When does the well r²e^(−r) + e^(−2r) first bind in the s wave? Pointwise and averaged bounds

Take H = −∇² − g v(r) (ħ = 1, mass ½) in the continuum in three dimensions, with v(r) = r²e^(−r) + e^(−2r). Bound states with ℓ = 0 appear at g = g₁, g₂, …. Write the radial function at zero energy as f/r, and bound g₁ by iterating from f₀ = 1 − e^(−r). Compare the start 1 − e^(−3r), and the case of v multiplied by e^(−r).

Bounds are rounded outwards (lower ones down, upper ones up), and Temple's parameter ρ is rounded down. Errors and gaps come from the printed numbers.

Let h = Gf be the bounded solution of −h″ = v f with h(0) = 0. G has a positive kernel and eigenvalues 1/gⱼ, so g₁ lies between the extremes of f/Gf for any positive f (Collatz–Wielandt). Put fₙ₊₁ = Gfₙ.

v f₀ = r²e^(−r) + (1 − r²)e^(−2r) − e^(−3r)
f₁ = 415/72 − (6 + 4r + r²)e^(−r) + (1/8 + r/2 + r²/4)e^(−2r) + e^(−3r)/9
f₀/f₁ has its minimum 1/(415/72) = 72/415 ≈ 0.17349 at r = ∞, and has its maximum, from the slopes, 1/(23/12) = 12/23 ≈ 0.52174 at r = 0.
v f₁ = 415r²e^(−r)/72 + (415/72 − 6r² − 4r³ − r⁴)e^(−2r) − (6 + 4r + 7r²/8 − r³/2 − r⁴/4)e^(−3r) + (1/8 + r/2 + 13r²/36)e^(−4r) + e^(−5r)/9
f₂ = 87086249/3110400 − (415/12 + 415r/18 + 415r²/72)e^(−r) + (1637/288 + 21r/2 + 27r²/4 + 2r³ + r⁴/4)e^(−2r) + (911/972 + 59r/162 − r²/8 − 7r³/54 − r⁴/36)e^(−3r) − (49/1536 + 31r/576 + 13r²/576)e^(−4r) − e^(−5r)/225
f₁/f₂ has its minimum (415/72)/(87086249/3110400) = 17928000/87086249 ≈ 0.20586 at r = ∞, and has its maximum, from the slopes, (23/12)/(430697/51840) = 99360/430697 ≈ 0.23070 at r = 0. Then f₃ and f₄ are found in the same way, but not written out.

G is symmetric, so aᵢ₊ⱼ = ∫₀^∞ v fᵢ fⱼ dr depends only on i + j, and each aₖ/aₖ₊₁ is a Rayleigh quotient above g₁.
a₀ = 2 + 1/2 − 1/2 − 2/3 + 2/27 + 1/4 = 179/108 ≈ 1.657407
a₁ = 38755093/5184000 ≈ 7.475905, a₀/a₁ = 8592000/38755093 ≈ 0.2216999
a₂ ≈ 34.964585, a₁/a₂ ≈ 0.2138136
a₃ ≈ 164.28693, a₂/a₃ ≈ 0.2128263
a₄ ≈ 772.41868, a₃/a₄ ≈ 0.2126916

Temple's inequality needs a number ρ ≤ g₂. Here Tr G = ∫ r v dr = 25/4 = 6.25, so g₁ ≤ a₁/a₂ ≤ 0.2139 gives g₂ ≥ 1/(25/4 − 1/0.2139) ≥ 0.634. With ρ = 0.634, g₁ ≥ (ρaₖ₊₁ − aₖ)/(ρaₖ₊₂ − aₖ₊₁) if the numerator is positive, and k = 0 gives about 3.08232/14.6916. The row for fₙ gives the extremes of fₙ₋₁/fₙ, and then Temple's lower and Rayleigh's upper bound from the unrounded moments up to a₂ₙ, each pair with its relative gap.

iterate | least ratio | greatest | gap/g₁ | Temple | Rayleigh | gap/g₁
f₁ | 0.173 | 0.522 | 164% | 0.2098 | 0.2139 | 1.9%
f₂ | 0.2058 | 0.231 | 12% | 0.212623 | 0.212692 | 0.032%
f₃ | 0.2115 | 0.2147 | 1.5% | 0.21266853 | 0.21266990 | 0.00064%
f₄ | 0.21250 | 0.21294 | 0.21% | 0.212669424 | 0.2126694524 | 0.000013%

A validated node count gives 0.2126694430 < g₁ < 0.2126694432, and g₂ ≈ 1.484. Measured from the middle of that interval, the last step divided the least ratio's error by 6.9 and Rayleigh's by 49. Knowing g₂ ≥ 1.48 would raise Temple's bound at f₂ to 0.21266894, and cut its error from 0.022% to 0.00024%.

Starting instead from f₀ = 1 − e^(−3r):
v f₀ = r²e^(−r) + e^(−2r) − r²e^(−4r) − e^(−5r)
f₁ = 19797/3200 − (6 + 4r + r²)e^(−r) − e^(−2r)/4 + (3/128 + r/16 + r²/16)e^(−4r) + e^(−5r)/25
f₀/f₁ has its minimum 1/(19797/3200) = 3200/19797 ≈ 0.16164 at r = ∞, and has its maximum, from the slopes, 3/(363/160) = 160/121 ≈ 1.3223 at r = 0. Then f₂ is found in the same way, but not written out.
a₀ = 2 + 1/2 − 1/16 − 2/5 + 2/343 + 1/8 = 59499/27440 ≈ 2.168331
a₁ ≈ 8.992581, a₀/a₁ ≈ 0.2411244
a₂ ≈ 41.70737, a₁/a₂ ≈ 0.2156113
So a₁/a₂ gives g₁ ≤ 0.2157, an error of 1.4% instead of 0.58%, and f₁/f₂ lies between 0.2030 and 0.249, a gap of 22% instead of 12%.

For v multiplied by e^(−r), from f₀ = 1 − e^(−r):
v f₀ = r²e^(−2r) + (1 − r²)e^(−3r) − e^(−4r)
f₁ = 151/432 − (3/8 + r/2 + r²/4)e^(−2r) − (1/27 − 4r/27 − r²/9)e^(−3r) + e^(−4r)/16
f₀/f₁ has an interior minimum just above 2.79 at r ≈ 2.5, and has its maximum, from the slopes, 1/(7/27) = 27/7 ≈ 3.8571 at r = 0. Then f₂ is found in the same way, but not written out.
a₀ = 1/4 + 1/3 − 4/27 − 1/2 + 1/32 + 1/5 = 719/4320 ≈ 0.1664352
a₁ ≈ 0.056665866, a₀/a₁ ≈ 2.937133
a₂ ≈ 0.019357792, a₁/a₂ ≈ 2.927290
a₃ ≈ 0.0066165266, a₂/a₃ ≈ 2.925673
a₄ ≈ 0.0022617553, a₃/a₄ ≈ 2.925395
Tr G = 35/72 ≈ 0.48611 and g₁ ≤ a₁/a₂ ≤ 2.928 allow ρ = 6.91. Temple's quotient at f₂ is about 0.0263624/0.00901220, so the moments give 2.92519 ≤ g₁ ≤ 2.925395, while f₁/f₂ lies between 2.894 and 3.024. These gaps are 0.0070% and 4.4% of the node count's g₁ ≈ 2.9253.